A nuclear rotor with a frozen quasiparticle at spin 21/2: bounds from sums of squares

A rigid core with rotational constants a_k = 4, 1, 4 carries a fixed angular momentum j = (0, 0, 11/2). Its energy is Σ a_k (S_k − j_k)², less the constant 121. On the 22 states of S = 21/2, with [S_x, S_y] = iS_z,
H = 4 S_x² + S_y² + 4 S_z² − 44 S_z.
Bound the lowest eigenvalue E.

Bounds are rounded outwards (lower ones down, upper ones up). Gaps and percentages come from the printed numbers, unless stated otherwise.

A coherent state along the unit vector n has ⟨S_x²⟩ = 105 n_x² + 5.25, so ⟨H⟩ = 420 n_x² + 105 n_y² + 420 n_z² − 462 n_z + 47.25. At n = (0, 0.68, √0.5376), E ≤ −17.14. At the unrounded minimum the curvatures of ⟨H⟩/S are 27.73 and 60.00, so harmonic fluctuations would lower its −17.150 by (√60.00 − √27.73)²/4, to −18.688 (uncertified). With m the projection on the unrounded best n, the states m = 19/2 and 17/2 lie 43.9 and 86.6 above m = 21/2, and |⟨21/2|H|17/2⟩| ≈ 11.7. Mixing m ≥ 17/2 gives E ≤ −18.735, m ≥ 13/2 gives E ≤ −19.013, m ≥ 5/2 gives E ≤ −19.179 and m ≥ −11/2 gives E ≤ −19.808.

Berezin–Lieb. H is an integral over coherent-state projectors, which resolve the identity, of a function found by S_x → 11.5 n_x and S_x² → 11.5·12 n_x² − 5.75. So E is at least that function's minimum on the sphere. The function is 552 n_x² + 138 n_y² + 552 n_z² − 506 n_z − 51.75. Adding −138 (n² − 1) and completing squares, E ≥ −51.75 + 138 − 253²/414 ≥ −68.37.

Real squares. Adding −1 times the Casimir S_x² + S_y² + S_z² = 120.75 gives H − 120.75 = 3 S_x² + 3 S_z² − 44 S_z. Completing each square, E ≥ 120.75 − 22²/3 ≥ −40.59. Equality would need the sharp values S_x = 0 and S_z ≈ 7.33, against ΔS_x ΔS_y ≥ |⟨S_z⟩|/2 ≈ 3.665.

Complex squares are positive too, and bring in the commutators:
A = 3.01 S_x + 0.17 iS_y, A†A = 9.0601 S_x² + 0.0289 S_y² − 0.5117 S_z,
B = 3.01 S_z − 21.915, B†B = 9.0601 S_z² − 131.9283 S_z + 480.267225.
With −0.99 times the Casimir,
H − 119.5425 = 3.01 S_x² + 0.01 S_y² + 3.01 S_z² − 44 S_z = A†A/3.01 + B†B/3.01 + r S_y² − 21.915²/3.01,
where r = 0.01 − 0.17²/3.01 ≈ 0.00040 > 0. So E ≥ 119.5425 − 21.915²/3.01 ≥ −40.02.

Diagonalization gives E ≤ −20.12175, which is about 2.97 below the best coherent state's −17.150. Gaps are shares of that 2.97. The ground state's unrounded moments give ⟨A†A/3.01⟩ ≈ 5.9, ⟨B†B/3.01⟩ ≈ 14 and ⟨r S_y²⟩ ≈ 0.019. The harmonic estimate is too high by 48%. The best sums of squares of polynomials of degree d in the spin give these bounds, beside the (uncertified) moments of their dual solutions. Each row has its own certificate, which isn't printed, so d = 1 can beat the rounded squares above.
d | operators | E ≥ | gap | ⟨S_x²⟩ | ⟨S_y²⟩ | ⟨S_z²⟩ | ⟨S_z⟩ | time
1 | 4 | −39.98649 | 669% | 0.20 | 67.48 | 53.07 | 7.28 | 20 ms
2 | 9 | −20.69304 | 19% | 2.17 | 48.50 | 70.08 | 8.14 | 40 ms
3 | 16 | −20.14667 | 0.84% | 2.30 | 47.66 | 70.79 | 8.19 | 0.1 s
4 | 25 | −20.12179 | 0.0013% | 2.29 | 47.53 | 70.93 | 8.19 | 0.4 s
exact | – | −20.12176 | – | 2.29 | 47.53 | 70.93 | 8.19 | –

For other spins, with the linear terms multiplied by S/10.5, the energy, that scale and each method's gap are below. The row S = 21/2 uses the figures above, and the others unrounded ones.
S | E ≤ | scale | Berezin–Lieb | real squares | d = 1 | d = 2
5/2 | 3.29 | 1.54 | 849% | 239% | 215% | 0.024%
5 | 1.54 | 2.82 | 828% | 288% | 271% | 1.1%
21/2 | −20.12 | 2.97 | 1625% | 689% | 669% | 19%
21 | −139.25 | 3.19 | 3004% | 1383% | 1363% | 39%
42 | −686.03 | 5.60 | 3366% | 1594% | 1581% | 21%